Two strictly correlated electrons in a row of two model atoms

On a continuous line, the density ρ is a sum of normalized peaks, with weights 0.5 for exp(−|x|) and 1.5 for exp(−1.5|x − 3|). Pairs at distance d repel with w = 1/(d + 1). V is the least mean repulsion of any plan, a joint distribution of the two positions with density ρ.

Bounds on the repulsion are rounded outwards (lower ones down, upper ones up). Gaps come from the printed numbers.

Let N(x) be the mean number to the left of x. For falling, convex w, Seidl's plan is optimal (Colombo, De Pascale and Di Marino): draw t uniformly from (0, 1), and put the electrons where N(x) = t and t + 1. It keeps the count in every interval as steady as whole numbers allow. Here the electrons' territories meet at x = 2.75.

To bound its energy, cut t into K equal slices. Since w is convex, a pair's mean repulsion in a slice is at least w at its mean distance (Jensen), and at most the chord of w there, drawn across all distances that the positions' ranges allow (w at the least, if they are unbounded). For K = 5, with the chords from unrounded positions:
t | ranges of the positions | mean positions | repulsion ≥ | ≤
0 to 0.2 | −∞ to −0.25, 2.75 to 2.97 | −1.243, 2.864 | 0.195 | 0.250
0.2 to 0.4 | −0.25 to 0.70, 2.97 to 3.16 | 0.19, 3.06 | 0.258 | 0.265
0.4 to 0.6 | 0.70 to 1.87, 3.16 to 3.43 | 1.333, 3.287 | 0.338 | 0.360
0.6 to 0.8 | 1.87 to 2.44, 3.43 to 3.90 | 2.19, 3.64 | 0.408 | 0.426
0.8 to 1 | 2.44 to 2.75, 3.90 to ∞ | 2.605, 4.573 | 0.336 | 0.466

Averaging over the slices, with the last upper bound standing for V in gap/V:
K | V ≥ | V ≤ | gap/V | time
1 | 0.288 | 1.000 | 229% | <0.01 s
2 | 0.302 | 0.536 | 75% | <0.01 s
5 | 0.3070 | 0.3534 | 15% | 0.01 s
20 | 0.3108 | 0.3164 | 1.8% | 0.03 s
100 | 0.31138 | 0.31198 | 0.19% | 0.2 s
500 | 0.311444 | 0.311519 | 0.024% | 0.8 s

The dual certificate is the Kantorovich potential u, whose slope at x is the leftward force from the other electron when one is at x. With u(−∞) = 0, uncertified and from unrounded positions:
x | ρ | N(x) | the other | u′ | u
−3 | 0.013 | 0.013 | 2.8 | 0.022 | 0.148
−2.5 | 0.021 | 0.021 | 2.8 | 0.025 | 0.160
−2 | 0.034 | 0.034 | 2.8 | 0.030 | 0.174
−1.5 | 0.057 | 0.057 | 2.8 | 0.035 | 0.190
−1 | 0.095 | 0.094 | 2.9 | 0.042 | 0.209
−0.5 | 0.16 | 0.156 | 2.9 | 0.051 | 0.232
0 | 0.26 | 0.258 | 3.0 | 0.062 | 0.261
0.5 | 0.18 | 0.366 | 3.1 | 0.076 | 0.295
1 | 0.15 | 0.445 | 3.2 | 0.097 | 0.338
1.5 | 0.17 | 0.523 | 3.3 | 0.126 | 0.393
2 | 0.28 | 0.634 | 3.5 | 0.161 | 0.465
2.5 | 0.55 | 0.834 | 4.0 | 0.157 | 0.549
3 | 1.1 | 1.238 | −0.1 | −0.060 | 0.568
3.5 | 0.54 | 1.638 | 2.0 | −0.162 | 0.514
4 | 0.26 | 1.828 | 2.5 | −0.159 | 0.430
4.5 | 0.12 | 1.918 | 2.6 | −0.122 | 0.360
5 | 0.058 | 1.961 | 2.7 | −0.092 | 0.306
5.5 | 0.027 | 1.981 | 2.7 | −0.070 | 0.266

Moving the peaks, with their shapes fixed (K = 200):
centres | V ≥ | V ≤
0, 1.5 | 0.37027 | 0.37056
0, 2.25 | 0.33798 | 0.33825
0, 4.5 | 0.27493 | 0.27515
0, 6 | 0.25310 | 0.25331